Random isotopes in a harmonic striped square lattice: the zero-point energy

Atoms of mass 1 on the infinite striped square lattice (rows of A sites alternate with rows of B sites) have one displacement x each. An A site (1/2 of all) has 2 AA bonds and 2 AB bonds, and a B site has 2 AB bonds and 2 BB bonds. A bond costs ½K(x_i − x_j)², with K = 1 (AA), 2 (AB) and 2 (BB), and each site has a tether ½x². Independently, with probability 1/4, each B atom has its mass multiplied by 4.
Bound the quantum ground-state energy per atom, e, with ħ = 1.

Bounds and ranges, including those in percent, are rounded outwards (lower ends down, upper ends up). Gaps and other percentages come from the printed bounds.

Let ξ = 1 or 1/4 be the factor on a B atom's inverse mass, so that ξ_k = ⟨ξᵏ⟩ = 13/16, 49/64, 193/256, 769/1024. With D the force-constant matrix in mass-weighted coordinates, e = ½ tr √D per atom. This is 1.369579 to 1.369580 if every ξ = 1, and 1.008791 to 1.008792 if every ξ = 1/4. It is jointly concave in the ξ's and, as a trace norm, jointly convex in their square roots. By Jensen's inequality, the uniform crystal with ξ = 13/16 gives e ≤ 1.2981, and that with ξ = 49/64 = ⟨√ξ⟩² gives e ≥ 1.2788. With Φ the force constants, D has the spectrum of D′ = √Φ M⁻¹ √Φ, which is linear in the ξ's. Raising one ξ lowers D′^(−1/2), and with it the slope of e in any other, so e is also concave in the probability. Two pure domains thus give e ≥ 3/4 × 1.369579 + 1/4 × 1.008791 ≥ 1.2793.

At most μ₀ = 1 mode per atom can have ω > 0. The moments μ_k = tr Dᵏ per atom are sums over closed walks on the atoms. Staying has the weight 7/m on A and 9/m on B, and stepping along a bond −K/m. Using one B atom j times brings a factor ξ_j:
μ₁ = 7/2 + (9/2)ξ₁ = 229/32
μ₂ = 51/2 + 8ξ₁ + (81/2)ξ₂ + 4ξ₁² = 8403/128
μ₃ = 385/2 + 84ξ₁ + 108ξ₂ + (729/2)ξ₃ + 108ξ₁ξ₂ = 350935/512
μ₄ = 2995/2 + 816ξ₁ + 1072ξ₂ + 96ξ₁² + 1296ξ₃ + 128ξ₁ξ₂ + (6561/2)ξ₄ + 1296ξ₁ξ₃ + 664ξ₂² + 32ξ₁²ξ₂ = 15900985/2048

Now 2e sums ω over the modes, and μ_k sums ω²ᵏ. By Hölder's inequality, e ≤ ½√(μ₀μ₁) ≤ 1.3376 and e ≥ ½√(μ₁³/μ₂) ≥ 1.1813. Polynomials that are nonnegative for ω ≥ 0 and have no odd power beyond ω, summed over the modes, do better:
(ω − 2)²(ω − 3)²(ω² + 10ω + 31) = ω⁶ − 32ω⁴ + 583ω² − 1500ω + 1116 ≥ 0, so 3000e ≤ 1116μ₀ + 583μ₁ − 32μ₂ + μ₃, or e ≤ 1.2910.
ω(ω − 3)⁴(ω³ + 12ω² + 52.2ω + 86.4) = ω⁸ − 37.8ω⁶ + 567ω⁴ − 5103ω² + 6998.4ω ≥ 0, so 13996.8e ≥ 5103μ₁ − 567μ₂ + 37.8μ₃ − μ₄, or e ≥ 1.2460.

Such polynomials with n double roots need the moments up to μ_2n, and the best roots are Gauss nodes. The moments are exact, from an expansion in the fluctuations of ξ with the listed number of terms.
n | μ_2n/μ_(2n−1) | terms | e ≥ | e ≤ | gap/upper bound | seconds from n − 1 to n
2 | 11.3 | 323 | 1.254 | 1.289 | 2.7% | 0.003
3 | 12.5 | 1252 | 1.2708 | 1.2815 | 0.83% | 0.005
4 | 13.1 | 4346 | 1.2765 | 1.2803 | 0.30% | 0.01
5 | 13.5 | 14317 | 1.27857 | 1.27993 | 0.11% | 0.03
6 | 13.7 | 45907 | 1.27929 | 1.27984 | 0.043% | 0.08
8 | 14.0 | 445666 | 1.279706 | 1.279799 | 0.0073% | 1
9 | 14.2 | 1363034 | 1.279755 | 1.279796 | 0.0032% | 5
In all, 1.279755 ≤ e ≤ 1.279796.

The random mixture lies 0.029% to 0.033% above two pure domains, so zero-point motion strictly favours demixing. At other probabilities, with n = 8 or the domains for the lower bound:
probability | μ₁ | μ₂ | e ≥ | e ≤ | excess over domains
0.1 | 7.6625 | 73.025625 | 1.333651 | 1.333702 | 0.011% to 0.016%
0.5 | 6.3125 | 53.578125 | 1.189581 | 1.189740 | 0.03% to 0.05%
0.75 | 5.46875 | 41.789 | 1.099186 | 1.099409 | 0.01% to 0.04%
0.9 | 4.9625 | 34.850625 | 1.044869 (domains) | 1.045078 | at most 0.020%